Anticommuting sets for the Majorana–Hubbard model on a graph of eight sites and nine bonds

The γᵢ are Hermitian, with γᵢγⱼ + γⱼγᵢ = 2δᵢⱼ, and act on 16 states, of both fermion parities. A string is a Hermitian product such as iγ₁γ₂, and squares to 1. Enclose the lowest eigenvalue E₀ of
  (a) H = iγ₁γ₂ + iγ₁γ₃ + iγ₂γ₄ + iγ₃γ₄ + iγ₃γ₅ + iγ₄γ₆ + iγ₄γ₇ + iγ₅γ₇ + iγ₇γ₈ − γ₁γ₂γ₃γ₄ − γ₃γ₄γ₅γ₇
  (b) H = 2iγ₁γ₂ + 2iγ₁γ₃ + 2iγ₂γ₄ + 2iγ₃γ₄ + 2iγ₃γ₅ + 2iγ₄γ₆ + 2iγ₄γ₇ + 2iγ₅γ₇ + 2iγ₇γ₈ + 3γ₁γ₂γ₃γ₄ + 3γ₃γ₄γ₅γ₇

Bounds are rounded outwards (lower ones down, upper ones up). Percentages come from the rounded numbers as printed.

(a) Giving each term its own lowest eigenvalue, E₀ ≥ −11. These terms anticommute:
  iγ₁γ₂ with iγ₁γ₃, iγ₂γ₄
  iγ₁γ₃ with iγ₃γ₄, iγ₃γ₅, γ₃γ₄γ₅γ₇
  iγ₂γ₄ with iγ₃γ₄, iγ₄γ₆, iγ₄γ₇, γ₃γ₄γ₅γ₇
  iγ₃γ₄ with iγ₃γ₅, iγ₄γ₆, iγ₄γ₇
  iγ₃γ₅ with iγ₅γ₇, γ₁γ₂γ₃γ₄
  iγ₄γ₆ with iγ₄γ₇, γ₁γ₂γ₃γ₄, γ₃γ₄γ₅γ₇
  iγ₄γ₇ with iγ₅γ₇, iγ₇γ₈, γ₁γ₂γ₃γ₄
  iγ₅γ₇ with iγ₇γ₈
  iγ₇γ₈ with γ₃γ₄γ₅γ₇
A sum Σ aP of mutually anticommuting strings squares to Σ a², so it is at least −√(Σ a²). Splitting the terms into such groups,
  iγ₁γ₃ + iγ₃γ₄ + iγ₃γ₅ ≥ −√(1 + 1 + 1) = −√3
  iγ₂γ₄ + iγ₄γ₆ − γ₃γ₄γ₅γ₇ ≥ −√(1 + 1 + 1) = −√3
  iγ₄γ₇ + iγ₅γ₇ + iγ₇γ₈ ≥ −√(1 + 1 + 1) = −√3
  iγ₁γ₂ − γ₁γ₂γ₃γ₄ ≥ −2 (term by term)
and E₀ ≥ −2 − 3√3 ≥ −7.1962.

Putting a = ⟨P⟩ gives Σ⟨P⟩² ≤ 1 on any such set. These inequalities can be added with weights, even where the sets overlap. The weighted sets
  3 × {iγ₁γ₂, iγ₁γ₃}
  2 × {iγ₁γ₃, iγ₃γ₄, iγ₃γ₅}
  2 × {iγ₃γ₅, γ₁γ₂γ₃γ₄}
  2 × {iγ₂γ₄, iγ₃γ₄, iγ₄γ₆, iγ₄γ₇}
  1 × {iγ₄γ₆, iγ₄γ₇, γ₁γ₂γ₃γ₄}
  3 × {iγ₂γ₄, iγ₄γ₆, γ₃γ₄γ₅γ₇}
  4 × {iγ₄γ₇, iγ₅γ₇, iγ₇γ₈}
add up to 3⟨iγ₁γ₂⟩² + 5⟨iγ₁γ₃⟩² + 5⟨iγ₂γ₄⟩² + 4⟨iγ₃γ₄⟩² + 4⟨iγ₃γ₅⟩² + 6⟨iγ₄γ₆⟩² + 7⟨iγ₄γ₇⟩² + 4⟨iγ₅γ₇⟩² + 4⟨iγ₇γ₈⟩² + 3⟨γ₁γ₂γ₃γ₄⟩² + 3⟨γ₃γ₄γ₅γ₇⟩² ≤ 17. By Cauchy–Schwarz, with each squared coupling divided by its coefficient in that sum,
  ⟨H⟩² ≤ 17·(1/3 + 1/5 + 1/5 + 1/4 + 1/4 + 1/6 + 1/7 + 1/4 + 1/4 + 1/3 + 1/3) = 9673/210,
so E₀ ≥ −6.7869.

For an upper bound, start from the state with iγ₁γ₂ = iγ₃γ₅ = iγ₄γ₆ = iγ₇γ₈ = −1. With c = cos θ and s = sin θ, U = exp(iθG/2) has U†PU = cP + i·sPG if P anticommutes with G. Apply U in turn for
  G = iγ₄γ₈, c₁ = 21/29, s₁ = 20/29
  G = iγ₃γ₇, c₂ = 12/13, s₂ = −5/13
  G = iγ₂γ₃, c₃ = 15/17, s₃ = 8/17
  G = iγ₁γ₄, c₄ = 12/13, s₄ = −5/13
Only products of the fixed strings have nonzero means in the starting state, so ⟨iγ₁γ₂⟩ = −c₃c₄ + s₁s₂s₃s₄ = −63860/83317, ⟨iγ₁γ₃⟩ = −s₃c₄ − s₁s₂c₃s₄ = −43692/83317, ⟨iγ₂γ₄⟩ = s₁s₂s₃c₄ + c₃s₄ = −37875/83317, ⟨iγ₃γ₄⟩ = −s₁s₂c₃c₄ + s₃s₄ = 2920/83317, ⟨iγ₃γ₅⟩ = −c₂c₃ = −180/221, ⟨iγ₄γ₆⟩ = −c₁c₄ = −252/377, ⟨iγ₄γ₇⟩ = −s₁c₂c₄ = −2880/4901, ⟨iγ₅γ₇⟩ = s₂ = −5/13, ⟨iγ₇γ₈⟩ = −c₁c₂ = −252/377, ⟨γ₁γ₂γ₃γ₄⟩ = −s₁s₂ = 100/377, ⟨γ₃γ₄γ₅γ₇⟩ = s₁c₃c₄ − s₂s₃s₄ = 41000/83317. This gives ⟨H⟩ = −63860/83317 − 43692/83317 − 37875/83317 + 2920/83317 − 180/221 − 252/377 − 2880/4901 − 5/13 − 252/377 − 100/377 − 41000/83317 ≤ −5.5913.

Hence −6.7869 ≤ E₀ ≤ −5.5913, a gap of 21% of the trial energy's depth below the spectrum's mean (at 0). Numerically (uncertified) E₀ ≈ −5.7042, so the lower bound has 91% of the slack. In the numerical ground state the sets have Σ⟨P⟩² ≈ 0.86, 0.96, 0.80, 0.99, 0.87, 0.95, 0.96. Equality in the bound would need, among other things, ⟨iγ₃γ₄⟩ ≈ −0.63, ⟨γ₃γ₄γ₅γ₇⟩ ≈ 0.83 and ⟨γ₁γ₂γ₃γ₄⟩ ≈ 0.83, where that state has 0.22, 0.52 and 0.53.

(b) Term by term, E₀ ≥ −24. Grouping the terms,
  2iγ₁γ₃ + 2iγ₃γ₄ ≥ −√(4 + 4) = −2√2
  2iγ₂γ₄ + 2iγ₄γ₆ + 3γ₃γ₄γ₅γ₇ ≥ −√(4 + 4 + 9) = −√17
  3γ₁γ₂γ₃γ₄ + 2iγ₃γ₅ ≥ −√(9 + 4) = −√13
  2iγ₄γ₇ + 2iγ₅γ₇ + 2iγ₇γ₈ ≥ −√(4 + 4 + 4) = −2√3
  2iγ₁γ₂ ≥ −2
and E₀ ≥ −2 − 2√2 − 2√3 − √13 − √17 ≥ −16.0212.

The weighted sets
  5 × {iγ₁γ₂, iγ₁γ₃}
  4 × {iγ₁γ₃, iγ₃γ₄, iγ₃γ₅}
  4 × {iγ₃γ₅, γ₁γ₂γ₃γ₄}
  2 × {iγ₂γ₄, iγ₃γ₄, iγ₄γ₆, iγ₄γ₇}
  3 × {iγ₄γ₆, iγ₄γ₇, γ₁γ₂γ₃γ₄}
  7 × {iγ₂γ₄, iγ₄γ₆, γ₃γ₄γ₅γ₇}
  6 × {iγ₄γ₇, iγ₅γ₇, iγ₇γ₈}
  1 × {iγ₇γ₈, γ₃γ₄γ₅γ₇}
add up to 5⟨iγ₁γ₂⟩² + 9⟨iγ₁γ₃⟩² + 9⟨iγ₂γ₄⟩² + 6⟨iγ₃γ₄⟩² + 8⟨iγ₃γ₅⟩² + 12⟨iγ₄γ₆⟩² + 11⟨iγ₄γ₇⟩² + 6⟨iγ₅γ₇⟩² + 7⟨iγ₇γ₈⟩² + 7⟨γ₁γ₂γ₃γ₄⟩² + 8⟨γ₃γ₄γ₅γ₇⟩² ≤ 32. By Cauchy–Schwarz,
  ⟨H⟩² ≤ 32·(4/5 + 4/9 + 4/9 + 4/6 + 4/8 + 4/12 + 4/11 + 4/6 + 4/7 + 9/7 + 9/8) = 798484/3465,
so E₀ ≥ −15.1804.

For an upper bound, start from the state with iγ₁γ₂ = iγ₃γ₅ = iγ₄γ₆ = iγ₇γ₈ = −1. Apply U in turn for
  G = iγ₃γ₆, c₁ = 3/5, s₁ = 4/5
  G = iγ₅γ₈, c₂ = 3/5, s₂ = 4/5
  G = γ₁γ₂γ₃γ₆, c₃ = 40/41, s₃ = 9/41
Then ⟨iγ₁γ₂⟩ = −1, ⟨iγ₁γ₃⟩ = ⟨iγ₂γ₄⟩ = ⟨iγ₄γ₇⟩ = 0, ⟨iγ₃γ₄⟩ = ⟨γ₁γ₂γ₃γ₄⟩ = −s₁c₃ − c₁s₃ = −187/205, ⟨iγ₃γ₅⟩ = −c₁c₂c₃ + s₁c₂s₃ = −252/1025, ⟨iγ₄γ₆⟩ = −c₁c₃ + s₁s₃ = −84/205, ⟨iγ₅γ₇⟩ = −s₂ = −4/5, ⟨iγ₇γ₈⟩ = −c₂ = −3/5, ⟨γ₃γ₄γ₅γ₇⟩ = −s₁s₂c₃ − c₁s₂s₃ = −748/1025. This gives ⟨H⟩ = 2·(−1) + 2·(−187/205) + 2·(−252/1025) + 2·(−84/205) + 2·(−4/5) + 2·(−3/5) + 3·(−187/205) + 3·(−748/1025) ≤ −12.8614.

Hence −15.1804 ≤ E₀ ≤ −12.8614, a gap of 18% of the trial energy's depth below the spectrum's mean (at 0). Numerically E₀ ≈ −12.9617, so the lower bound has 96% of the slack. In the ground state the sets have Σ⟨P⟩² ≈ 0.98, 0.89, 0.86, 1.00, 0.98, 0.79, 1.00, 0.89. Equality in the bound would need, among other things, ⟨iγ₂γ₄⟩ ≈ −0.47, ⟨iγ₁γ₃⟩ ≈ −0.47 and ⟨iγ₄γ₇⟩ ≈ −0.38, where that state has −0.02, −0.05 and 0.02.